Moment hierarchy for the spin-1/2 XY model on the stacked Cairo pentagonal lattice, J = (1, 1, 1, 1)

Spins 1/2 with Pauli matrices X, Y, Z sit on the infinite stacked Cairo pentagonal lattice (identical layers directly above each other). Its 3D cell has six sites (A1, A2, B1 to B4), and B2(0,−1,0) is B2 shifted by (0,−1,0) cells. Each cell's 16 bonds form four symmetry classes:
class 1, J₁ = 1: A1–B1, A1–B2(0,−1,0), A1–B3, A1–B4, A2–B1(1,0,0), A2–B2, A2–B3, A2–B4(1,1,0) (in a layer, making sheets)
class 2, J₂ = 1: B1–B2, B3–B4(1,0,0) (in a layer, making dimers)
class 3, J₃ = 1: A1–A1(0,0,1), A2–A2(0,0,1) (between layers, making chains)
class 4, J₄ = 1: B1–B1(0,0,1), B2–B2(0,0,1), B3–B3(0,0,1), B4–B4(0,0,1) (between layers, making chains)
H = Σ J (XᵢXⱼ + YᵢYⱼ) counts each bond once. Bound the ground-state energy per site, e.

Bounds and proved ranges are rounded outwards (lower ends down, upper ends up). Gaps and percentages come from the printed numbers.

Let t₁, t₂, t₃, t₄ be the means of ⟨XX + YY⟩ over each class. Then e = (4/3)t₁ + (1/3)t₂ + (1/3)t₃ + (2/3)t₄. Averaged over spin rotations about z, a bond has ⟨XX⟩ = ⟨YY⟩ = t/2. Squares give a first bound. Products are symmetrized, so that anticommuting strings cancel, and a string outside H is bounded by ±1.
Call A1 site 0 and B1, B3, B4, B2(0,−1,0), A1(0,0,1), A1(0,0,−1) sites 1 to 6, with T₁ = X₀X₁+X₀X₂+X₀X₃+X₀X₄+Y₀Y₁+Y₀Y₂+Y₀Y₃+Y₀Y₄ and T₂ = X₀X₅+X₀X₆+Y₀Y₅+Y₀Y₆. For V = 8.9 + T₁ + 0.9 T₂,
  0 ≤ V² = 79.21 + 17.8 T₁ + 16.02 T₂ + T₁² + 1.8 T₁T₂ + 0.81 T₂².
On average T₁ = 4t₁, T₂ = 2t₃, T₁² ≤ 40, T₁T₂ ≤ 16 and T₂² ≤ 12, so 71.2 t₁ + 32.04 t₃ ≥ −157.73.
Call B1 site 0 and A1, A2(−1,0,0), B2, B1(0,0,1), B1(0,0,−1) sites 1 to 5, with T₁ = X₀X₁+X₀X₂+Y₀Y₁+Y₀Y₂, T₂ = X₀X₃+Y₀Y₃ and T₃ = X₀X₄+X₀X₅+Y₀Y₄+Y₀Y₅. For V = 7.5 + 0.9 T₁ + T₂ + T₃,
  0 ≤ V² = 56.25 + 13.5 T₁ + 15T₂ + 15T₃ + 0.81 T₁² + 1.8 T₁T₂ + 1.8 T₁T₃ + T₂² + 2T₂T₃ + T₃².
On average T₁ = 2t₁, T₂ = t₂, T₃ = 2t₄, T₁² ≤ 12, T₁T₂ ≤ 4, T₁T₃ ≤ 8, T₂² ≤ 4, T₂T₃ ≤ 4 and T₃² ≤ 12, so 27t₁ + 15t₂ + 30t₄ ≥ −111.57.
Multiplying by 0.0103 and 1/45 and adding gives e ≥ −4.10396 + R, with the remainder R = −0.00003 t₁ + 0.00333 t₃ (rounded away from zero). Since t₁ ≤ 2 and t₃ ≥ −2, R ≥ −0.00672. So e ≥ −4.1107.

Any state bounds e from above. These repeat a unit along the given cell vectors, perhaps with commuting or disjoint gates on top, so that interval arithmetic can evaluate them on the infinite lattice.
optimized unit | repeated by | e ≤
twelve unentangled spins | (1,0,1) (0,1,1) (0,0,2) | −2.2761
twelve spins with 32 commuting gates exp(−iθSᶻSᶻ), one a bond, in local axes | (1,0,1) (0,1,1) (0,0,2) | −2.4088
one 14-site and one 10-site cluster | (1,1,0) (1,−1,0) (0,0,2) | −2.3586
one 14-site and one 10-site cluster joined by five 4-site and two 2-site gates | (1,1,0) (1,−1,0) (0,0,2) | −2.3977

The matrix ⟨P†Q⟩ over any list of operators is positive semidefinite in every state. A ground state averaged over symmetries keeps its energy, so entries can be equated under translations and 16 point operations, and many vanish or coincide by spin symmetries and time reversal. Optimizing over the remaining entries, or moments, is a semidefinite program, whose dual certificate is verified in interval arithmetic. Lists are centred on A1 and B1, with 1 included, and reach is the sum of an operator's sites' distances from the centre, in bonds. For example, with A1, B1, A1(0,0,1), B3 as sites 0 to 3, the matrix's real part includes
P \ Q | X₀ | X₁ | X₂ | iZ₀Y₂ | iZ₀Y₃
X₀ | 1 | (1/2)t₁ | (1/2)t₃ | (1/2)t₃ | (1/2)t₁
X₁ | (1/2)t₁ | 1 | ⟨X₁X₂⟩ | 0 | 0
X₂ | (1/2)t₃ | ⟨X₁X₂⟩ | 1 | −⟨Z₀Z₂⟩ | 0
iZ₀Y₂ | (1/2)t₃ | 0 | −⟨Z₀Z₂⟩ | 1 | ⟨X₁X₂⟩
iZ₀Y₃ | (1/2)t₁ | 0 | 0 | ⟨X₁X₂⟩ | 1

rung | operators added (how many at each centre) | moments | e ≥ | relative gap to −2.4088 | uncertified t₁, t₂, t₃, t₄ | seconds
1 | X, Y, Z to reach 1 (21+18); H's own bond strings to reach 1 (12+10) | 24 | −3.7713 | 57% | −1.41, −1.41, −1.41, −1.41 | <0.1
2 | X, Y, Z to reach 2 (75+66) | 92 | −3.2470 | 35% | −1.07, −1.31, −1.38, −1.38 | 0.1
3 | other Pauli strings on bonds to reach 1 (42+35) | 92 | −2.7115 | 13% | −0.89, −1.12, −1.14, −1.16 | 0.1
4 | products of spins two steps apart to reach 2 (297+234) | 1007 | −2.6464 | 9.9% | −0.88, −1.05, −1.11, −1.13 | 2
5 | three-spin products to reach 2 (405+270) | 1007 | −2.6232 | 8.9% | −0.87, −1.01, −1.12, −1.14 | 2
6 | X, Y, Z to reach 3 (189+174); H's own bond strings to reach 4 (72+60); products of spins two steps apart to reach 3 (369+288) | 4262 | −2.5638 | 6.4% | −0.82, −1.01, −1.12, −1.14 | 30
Three-spin products live on connected triples.

Starting from rung 5's −2.6232, each group of operators is either dropped or extended by one shell, and the extensions' gains were used to choose rung 6:
operators | e ≥ if dropped | next reach (how many) | moments | e ≥ if extended
X, Y, Z | −2.6232 | 3 (189+174) | 3194 | −2.5677
H's own bond strings | −2.6232 | 3 (64+54) | 1628 | −2.6222
other Pauli strings on bonds | −2.6267 | 3 (224+189) | 2673 | −2.5949
products of spins two steps apart | −2.6969 | 3 (369+288) | 1597 | −2.5890
three-spin products | −2.6464 | not run | – | –
Dropping products of spins two steps apart costs most, 0.0737 or 34% of that rung's gap. Of the extensions that were run, that of X, Y, Z gains most, 0.0555 or 26% of that rung's gap. Adding other Pauli strings on bonds gained 0.5355 at first, but only 0.0035 of that is lost by dropping them now.

Rung 6 raises the −4.1107 worked out above to −2.5638, with a separate certificate that isn't printed. So −2.5638 ≤ e ≤ −2.4088, which is 0.1327 to 0.2877 below the unentangled state's −2.2761. Minimizing and maximizing a mean under rung 5 and e ≤ −2.4088 bounds it too.
symmetry-averaged mean | rung 6, uncertified | best trial state | proved range
t₁ | −0.821 | −0.725 | −1.087 to −0.574
t₂ | −1.009 | −1.083 | −1.587 to 0.395
t₃ | −1.121 | −1.078 | not run
t₄ | −1.139 | −1.083 | −1.312 to −0.695
XX on A1–B1(0,0,1) (2 steps) | 0.358 | not run | 0.195 to 0.487
XX on A1–B2 (2 steps) | 0.254 | not run | −0.350 to 0.441
XX on A1–B2(0,0,1) (3 steps) | −0.259 | not run | −0.519 to 0.420
XX on A1–B1(0,0,2) (3 steps) | −0.352 | not run | not run
XX on A1–B2(0,0,2) (4 steps) | 0.298 | not run | not run

At other values of J₂, rung 5 and a state with commuting gates, its repeating unit and angles chosen afresh for each row, give these bounds, beside the rung's uncertified means:
J₂ | e ≥ | e ≤ | relative gap | t₁ | t₂ | t₃ | t₄ | XX on A1–B1(0,0,1)
0.25 | −2.5132 | −2.4073 | 4.4% | −1.07 | 0.67 | −1.06 | −1.18 | 0.47
0.5 | −2.4916 | −2.3349 | 6.7% | −0.97 | −0.34 | −1.08 | −1.18 | 0.42
0.75 | −2.5455 | −2.3203 | 9.7% | −0.90 | −0.83 | −1.10 | −1.16 | 0.39
1.25 | −2.7118 | −2.5007 | 8.4% | −0.85 | −1.11 | −1.13 | −1.12 | 0.37
1.5 | −2.8079 | −2.5960 | 8.2% | −0.83 | −1.19 | −1.14 | −1.09 | 0.37
2 | −3.0177 | −2.7965 | 7.9% | −0.80 | −1.32 | −1.15 | −1.03 | 0.36